Kerr modes with pair hopping on the complete bipartite graph of 2 + 3 sites

The a are boson annihilation operators, with no limit on the numbers n = a†a. Enclose the lowest eigenvalue E₀ of
  (a) H = −8a₁†a₁ − 8a₂†a₂ − 8a₃†a₃ − 8a₄†a₄ − 8a₅†a₅ + 5a₁†²a₁² + 5a₂†²a₂² + 5a₃†²a₃² + 5a₄†²a₄² + 5a₅†²a₅² − (12a₁² + 12a₂² + 12a₃² + 12a₄² + 12a₅² + a₃†²a₁² + a₄†²a₁² + a₅†²a₁² + a₃†²a₂² + a₄†²a₂² + a₅†²a₂² + h.c.)
  (b) H = a₁†a₁ + a₂†a₂ + 6a₁†²a₁² + 6a₂†²a₂² + 5a₃†²a₃² + 5a₄†²a₄² + 5a₅†²a₅² − (6a₁² + 6a₂² + 4a₃² + 4a₄² + 4a₅² + a₃†²a₁² + a₄†²a₁² + a₅†²a₁² + a₃†²a₂² + a₄†²a₂² + a₅†²a₂² + h.c.)
  (c) H = −2a₁†a₁ − 2a₂†a₂ − 2a₃†a₃ − 2a₄†a₄ − 2a₅†a₅ + 8a₁†²a₁² + 8a₂†²a₂² + 7a₃†²a₃² + 7a₄†²a₄² + 7a₅†²a₅² − (12a₁² + 12a₂² + 2a₃†²a₁² + 2a₄†²a₁² + 2a₅†²a₁² + 2a₃†²a₂² + 2a₄†²a₂² + 2a₅†²a₂² + h.c.)

Bounds are rounded outwards (lower ones down, upper ones up). Percentages come from the rounded numbers as printed.

(a) With |A|² = A†A, put each term that changes the n's into a square:
  |a₁² − a₃²|² = a₁†²a₁² + a₃†²a₃² − (a₃†²a₁² + h.c.)
  |a₁² − a₄²|² = a₁†²a₁² + a₄†²a₄² − (a₄†²a₁² + h.c.)
  (1/12)|3a₁² − 4a₅²|² = (3/4)a₁†²a₁² + (4/3)a₅†²a₅² − (a₅†²a₁² + h.c.)
  |a₂² − a₃²|² = a₂†²a₂² + a₃†²a₃² − (a₃†²a₂² + h.c.)
  (1/12)|3a₂² − 4a₄²|² = (3/4)a₂†²a₂² + (4/3)a₄†²a₄² − (a₄†²a₂² + h.c.)
  |a₂² − a₅²|² = a₂†²a₂² + a₅†²a₅² − (a₅†²a₂² + h.c.)
  (12/7)|−7 + a₁²|² = 84 + (12/7)a₁†²a₁² − (12a₁² + h.c.)
  (12/7)|−7 + a₂²|² = 84 + (12/7)a₂†²a₂² − (12a₂² + h.c.)
  (12/5)|−5 + a₃²|² = 60 + (12/5)a₃†²a₃² − (12a₃² + h.c.)
  2|−6 + a₄²|² = 72 + 2a₄†²a₄² − (12a₄² + h.c.)
  2|−6 + a₅²|² = 72 + 2a₅†²a₅² − (12a₅² + h.c.)
Since a†²a² = n(n − 1), what is left is −372 and a function of each whole number n:
  (15/28)n₁(n₁ − 1) − 8n₁ ≥ −34, at n₁ = 8
  (15/28)n₂(n₂ − 1) − 8n₂ ≥ −34, at n₂ = 8
  (3/5)n₃(n₃ − 1) − 8n₃ ≥ −154/5, at n₃ = 7
  (2/3)n₄(n₄ − 1) − 8n₄ ≥ −28, at n₄ = 6
  (2/3)n₅(n₅ − 1) − 8n₅ ≥ −28, at n₅ = 6
The squares are nonnegative, so adding all this gives E₀ ≥ −2634/5 = −526.8.

For an upper bound, take coherent states with α = (2.5, 2.5, 2.5, 2.5, 2.5), which replace each a and a† by its α. Then ⟨H⟩ = −8·6.25 − 8·6.25 − 8·6.25 − 8·6.25 − 8·6.25 + 5·39.0625 + 5·39.0625 + 5·39.0625 + 5·39.0625 + 5·39.0625 − 24·6.25 − 24·6.25 − 24·6.25 − 24·6.25 − 24·6.25 − 2·39.0625 − 2·39.0625 − 2·39.0625 − 2·39.0625 − 2·39.0625 − 2·39.0625 = −492.1875.

Hence −526.8 ≤ E₀ ≤ −492.1875, a gap of 7.0% of the trial energy's depth below the vacuum (at 0).

(b) Take
  |a₁² − a₃²|² = a₁†²a₁² + a₃†²a₃² − (a₃†²a₁² + h.c.)
  |a₁² − a₄²|² = a₁†²a₁² + a₄†²a₄² − (a₄†²a₁² + h.c.)
  |a₁² − a₅²|² = a₁†²a₁² + a₅†²a₅² − (a₅†²a₁² + h.c.)
  |a₂² − a₃²|² = a₂†²a₂² + a₃†²a₃² − (a₃†²a₂² + h.c.)
  (1/12)|3a₂² − 4a₄²|² = (3/4)a₂†²a₂² + (4/3)a₄†²a₄² − (a₄†²a₂² + h.c.)
  (1/12)|3a₂² − 4a₅²|² = (3/4)a₂†²a₂² + (4/3)a₅†²a₅² − (a₅†²a₂² + h.c.)
  3|−2 + a₁²|² = 12 + 3a₁†²a₁² − (6a₁² + h.c.)
  (3/14)|−7 + 4a₂²|² = 21/2 + (24/7)a₂†²a₂² − (6a₂² + h.c.)
  (1/3)|−4 + 3a₃²|² = 16/3 + 3a₃†²a₃² − (4a₃² + h.c.)
  (2/3)|−3 + 2a₄²|² = 6 + (8/3)a₄†²a₄² − (4a₄² + h.c.)
  (2/3)|−3 + 2a₅²|² = 6 + (8/3)a₅†²a₅² − (4a₅² + h.c.)
What is left is −239/6 and
  n₁ ≥ 0, at n₁ = 0
  (1/14)n₂(n₂ − 1) + n₂ ≥ 0, at n₂ = 0
  nothing on site 3
  nothing on site 4
  nothing on site 5
So E₀ ≥ −239/6 ≥ −39.8334.

For an upper bound, take coherent states with α = (1.2, 1.2, 1.2, 1.2, 1.2). Then ⟨H⟩ = 1.44 + 1.44 + 6·2.0736 + 6·2.0736 + 5·2.0736 + 5·2.0736 + 5·2.0736 − 12·1.44 − 12·1.44 − 8·1.44 − 8·1.44 − 8·1.44 − 2·2.0736 − 2·2.0736 − 2·2.0736 − 2·2.0736 − 2·2.0736 − 2·2.0736 = −35.136.

Hence −39.8334 ≤ E₀ ≤ −35.136, a gap of 13% of the trial energy's depth below the vacuum (at 0).

(c) Take
  (1/3)|2a₁² − 3a₃²|² = (4/3)a₁†²a₁² + 3a₃†²a₃² − (2a₃†²a₁² + h.c.)
  (1/14)|4a₁² − 7a₄²|² = (8/7)a₁†²a₁² + (7/2)a₄†²a₄² − (2a₄†²a₁² + h.c.)
  (2/15)|3a₁² − 5a₅²|² = (6/5)a₁†²a₁² + (10/3)a₅†²a₅² − (2a₅†²a₁² + h.c.)
  (1/14)|4a₂² − 7a₃²|² = (8/7)a₂†²a₂² + (7/2)a₃†²a₃² − (2a₃†²a₂² + h.c.)
  (1/3)|2a₂² − 3a₄²|² = (4/3)a₂†²a₂² + 3a₄†²a₄² − (2a₄†²a₂² + h.c.)
  (2/15)|3a₂² − 5a₅²|² = (6/5)a₂†²a₂² + (10/3)a₅†²a₅² − (2a₅†²a₂² + h.c.)
  4|−3 + a₁²|² = 36 + 4a₁†²a₁² − (12a₁² + h.c.)
  4|−3 + a₂²|² = 36 + 4a₂†²a₂² − (12a₂² + h.c.)
What is left is −72 and
  (34/105)n₁(n₁ − 1) − 2n₁ ≥ −144/35, at n₁ = 4
  (34/105)n₂(n₂ − 1) − 2n₂ ≥ −144/35, at n₂ = 4
  (1/2)n₃(n₃ − 1) − 2n₃ ≥ −3, at n₃ = 2
  (1/2)n₄(n₄ − 1) − 2n₄ ≥ −3, at n₄ = 2
  (1/3)n₅(n₅ − 1) − 2n₅ ≥ −4, at n₅ = 3
So E₀ ≥ −3158/35 ≥ −90.2286.

For an upper bound, take coherent states with α = (1.8, 1.8, 1.4, 1.4, 1.4). Then ⟨H⟩ = −2·3.24 − 2·3.24 − 2·1.96 − 2·1.96 − 2·1.96 + 8·10.4976 + 8·10.4976 + 7·3.8416 + 7·3.8416 + 7·3.8416 − 24·3.24 − 24·3.24 − 4·6.3504 − 4·6.3504 − 4·6.3504 − 4·6.3504 − 4·6.3504 − 4·6.3504 = −84.0144.

Hence −90.2286 ≤ E₀ ≤ −84.0144, a gap of 7.4% of the trial energy's depth below the vacuum (at 0).